Anticommutation bounds for Ising bonds with mixed axes in a field on a pair of edge-sharing tetrahedra

With Pauli matrices X, Y, Z on 6 sites, H is the sum of
−3XᵢXⱼ on i–j = 3–4, 5–6
−2ZᵢZⱼ on i–j = 1–2, 1–3, 1–4, 1–5, 1–6, 2–3, 2–4, 2–5, 2–6
−Zᵢ on every site
Bound its lowest eigenvalue E₀.

Bounds, including those on the stars' eigenvalues, are rounded outwards (lower ones down, upper ones up). Percentages come from the printed bounds.

The 17 terms alone give E₀ ≥ −2×3 − 9×2 − 6×1 = −30. If strings P anticommute in pairs, (Σ cP)² = Σ c². Split H into such groups, and add up their minima:
  −3X₃X₄ − 2Z₁Z₃ ≥ −√13
  −3X₅X₆ − 2Z₁Z₅ ≥ −√13
  the 13 terms left, one by one, ≥ −20
So E₀ ≥ −2×√13 − 7×2 − 6×1 ≥ −27.212.

Halving some terms between two groups does better:
  −1.5X₃X₄ − 2Z₁Z₄ ≥ −2.5
  −1.5X₃X₄ − 2Z₂Z₃ ≥ −2.5
  −1.5X₅X₆ − 2Z₂Z₅ ≥ −2.5
  −1.5X₅X₆ − 2Z₂Z₆ ≥ −2.5
  the 11 terms left, one by one, ≥ −16
So E₀ ≥ −4×2.5 − 5×2 − 6×1 ≥ −26.000.

Or split H into stars, each with the field on a site and half of each of its bonds. Their lowest eigenvalues are at least −6 for {1,2} and −3.355 for {3,4,5,6}, so E₀ ≥ −25.42.

From above, take a stabilizer state with Z₁ = Z₂ = Z₃ = Z₄ = Z₅ = Z₆ = +1. Then Z₁Z₂ = Z₁·Z₂ = +1, Z₁Z₃ = Z₁·Z₃ = +1, Z₁Z₄ = Z₁·Z₄ = +1, Z₁Z₅ = Z₁·Z₅ = +1, Z₁Z₆ = Z₁·Z₆ = +1, Z₂Z₃ = Z₂·Z₃ = +1, Z₂Z₄ = Z₂·Z₄ = +1, Z₂Z₅ = Z₂·Z₅ = +1 and Z₂Z₆ = Z₂·Z₆ = +1. The other 2 terms average 0, as each anticommutes with one of these (X₃X₄ with Z₃, X₅X₆ with Z₅). So E₀ ≤ −9×2 − 6×1 = −24.

Diagonalization certifies −24.88062 ≤ E₀ ≤ −24.88061. Relative to that upper bound, the groups are 4.5% off, the stars 2.2% and the stabilizer state 3.5%. A moment bound minimizes ⟨H⟩ requiring only ⟨O†O⟩ ≥ 0, for O in the span of 1 and:
  the 18 single Paulis (8 moments after symmetry): E₀ ≥ −26.544, 6.7% off
  the 17 terms, knowing only which anticommute (Lovász): E₀ ≥ −24.88062, <0.001% off
  the terms, with their true products (17 moments): E₀ ≥ −24.88062, <0.001% off
  + all strings on a site or bond (30 moments): E₀ ≥ −24.88062, <0.001% off
  + products of touching terms (32 moments): E₀ ≥ −24.88062, <0.001% off
  + products of any two terms (45 moments, 0.1 s): E₀ ≥ −24.88062, <0.001% off

Uncertified means of each type of term:
term | Lovász | last relaxation | a ground state
XX | 0.287 | 0.287 | 0.287
ZZ | 0.963 | 0.963 | 0.963
Z | 0.972 | 0.972 | 0.972